Squares of differential operators for a position-dependent mass

(a) On the line, with p = −i d/dx, let H = 2px²p + p² + (1/2)x⁴ − x. Enclose E₀, the infimum of ⟨H⟩.
(b) As in (a), with H = 2px²p + p² + (1/2)x⁴ − 2x.
(c) As in (a), with H = 2px²p + p² + (1/2)x⁴ − 4x.

Bounds are rounded outwards (lower ones down, upper ones up). Gaps and percentages come from the rounded numbers as printed.

(a) H is real, so take ψ real. Products are reduced by parts: ∫fψψ′ = −½∫f′ψ².

The squares
  (1/2)‖x²ψ + (5/8)ψ′ − (1/2)ψ‖² = ⟨(25/128)p² + (1/2)x⁴ − (1/2)x² − (5/8)x + 1/8⟩
  2‖xψ′‖² = ⟨2px²p⟩
  (103/128)‖ψ′ + (80/103)xψ − (28/103)ψ‖² = ⟨(103/128)p² + (50/103)x² − (35/103)x − 233/412⟩
  (3/206)‖xψ − (29/24)ψ‖² = ⟨(3/206)x² − (29/824)x + 841/39552⟩
add up to ⟨H − 161/384⟩, so E₀ ≥ 161/384 > 0.41.

Mixing xψ′ into the squares does better:
  (1/2)‖x²ψ + 2xψ′ + (2/3)ψ‖² = ⟨2px²p + (1/2)x⁴ − (7/3)x² − 4/9⟩
  ‖ψ′ + (3/2)xψ − (1/3)ψ‖² = ⟨p² + (9/4)x² − x − 25/18⟩
  (1/12)‖xψ‖² = ⟨(1/12)x²⟩
These add up to ⟨H − 11/6⟩, so E₀ ≥ 11/6 > 1.83.

The state e^(−(x − 1/4)²/2) has ⟨px²p⟩ = 25/32, ⟨p²⟩ = 1/2, ⟨x⁴⟩ = 241/256 and ⟨x⟩ = 1/4, so E₀ ≤ 25/16 + 1/2 + 241/512 − 1/4 = 1169/512 < 2.29.

So 1.83 ≤ E₀ ≤ 2.29, a gap of 27% of the height above the least value of H's Weyl symbol (1.71). Numerically (uncertified) E₀ ≈ 2.119. On the same scale the lower bounds 0.41 and 1.83 miss it by 100% and 17%, and the upper by 10%.

(b) The squares
  (1/2)‖x²ψ + ψ′ − (4/5)ψ‖² = ⟨(1/2)p² + (1/2)x⁴ − (4/5)x² − x + 8/25⟩
  2‖xψ′‖² = ⟨2px²p⟩
  (1/2)‖ψ′ + (6/5)xψ − (4/5)ψ‖² = ⟨(1/2)p² + (18/25)x² − (24/25)x − 7/25⟩
  (2/25)‖xψ − (1/4)ψ‖² = ⟨(2/25)x² − (1/25)x + 1/200⟩
add up to ⟨H + 9/200⟩, so E₀ ≥ −9/200 > −0.05.

Mixing xψ′ into the squares does better:
  (1/2)‖x²ψ + (29/15)xψ′ − (1/6)ψ′ + (1/2)ψ‖² = ⟨(841/450)px²p − (29/90)pxp + (1/72)p² + (1/2)x⁴ − (12/5)x² + (1/6)x − 43/120⟩
  (59/450)‖xψ′ + (145/118)ψ′ + (255/118)xψ − (45/118)ψ‖² = ⟨(59/450)px²p + (29/90)pxp + (841/4248)p² + (289/472)x² − (2771/3540)x − 247/885⟩
  (93/118)‖ψ′ + (2797/1860)xψ − (547/930)ψ‖² = ⟨(93/118)p² + (7823209/4389600)x² − (1529959/1097400)x − 250349/274350⟩
  (409/74400)‖xψ + (382/409)ψ‖² = ⟨(409/74400)x² + (191/18600)x + 36481/7607400⟩
These add up to ⟨H − 18959/12270⟩, so E₀ ≥ 18959/12270 > 1.54.

The state e^(−(x − 1/2)²/2) has ⟨px²p⟩ = 7/8, ⟨p²⟩ = 1/2, ⟨x⁴⟩ = 25/16 and ⟨x⟩ = 1/2, so E₀ ≤ 7/4 + 1/2 + 25/32 − 1 = 65/32 < 2.04.

So 1.54 ≤ E₀ ≤ 2.04, a gap of 22% of the height above the least value of H's Weyl symbol (2.31). Numerically (uncertified) E₀ ≈ 1.812. On the same scale the lower bounds −0.05 and 1.54 miss it by 81% and 12%, and the upper by 9.9%.

(c) The squares
  (1/2)‖x²ψ + ψ′ − (7/5)ψ‖² = ⟨(1/2)p² + (1/2)x⁴ − (7/5)x² − x + 49/50⟩
  2‖xψ′‖² = ⟨2px²p⟩
  (1/2)‖ψ′ + (8/5)xψ − (9/5)ψ‖² = ⟨(1/2)p² + (32/25)x² − (72/25)x + 41/50⟩
  (3/25)‖xψ − (1/2)ψ‖² = ⟨(3/25)x² − (3/25)x + 3/100⟩
add up to ⟨H + 183/100⟩, so E₀ ≥ −183/100 = −1.83.

Mixing xψ′ into the squares does better:
  (1/2)‖x²ψ + (19/10)xψ′ − (3/10)ψ′ + (3/20)ψ‖² = ⟨(361/200)px²p − (57/100)pxp + (9/200)p² + (1/2)x⁴ − (27/10)x² + (3/10)x − 21/160⟩
  (39/200)‖xψ′ + (19/13)ψ′ + (100/39)xψ − (107/78)ψ‖² = ⟨(39/200)px²p + (57/100)pxp + (1083/2600)p² + (50/39)x² − (185/78)x − 601/6240⟩
  (7/13)‖ψ′ + (113/70)xψ − (61/56)ψ‖² = ⟨(7/13)p² + (12769/9100)x² − (6893/3640)x − 6707/29120⟩
  (31/2100)‖xψ − (145/124)ψ‖² = ⟨(31/2100)x² − (29/840)x + 841/41664⟩
These add up to ⟨H − 2171/4960⟩, so E₀ ≥ 2171/4960 > 0.43.

The state e^(−2(x − 2/3)²/3) has ⟨px²p⟩ = 113/108, ⟨p²⟩ = 2/3, ⟨x⁴⟩ = 8395/5184 and ⟨x⟩ = 2/3, so E₀ ≤ 113/54 + 2/3 + 8395/10368 − 8/3 = 9355/10368 < 0.91.

So 0.43 ≤ E₀ ≤ 0.91, a gap of 14% of the height above the least value of H's Weyl symbol (3.47). Numerically (uncertified) E₀ ≈ 0.687. On the same scale the lower bounds −1.83 and 0.43 miss it by 73% and 7.4%, and the upper by 6.4%.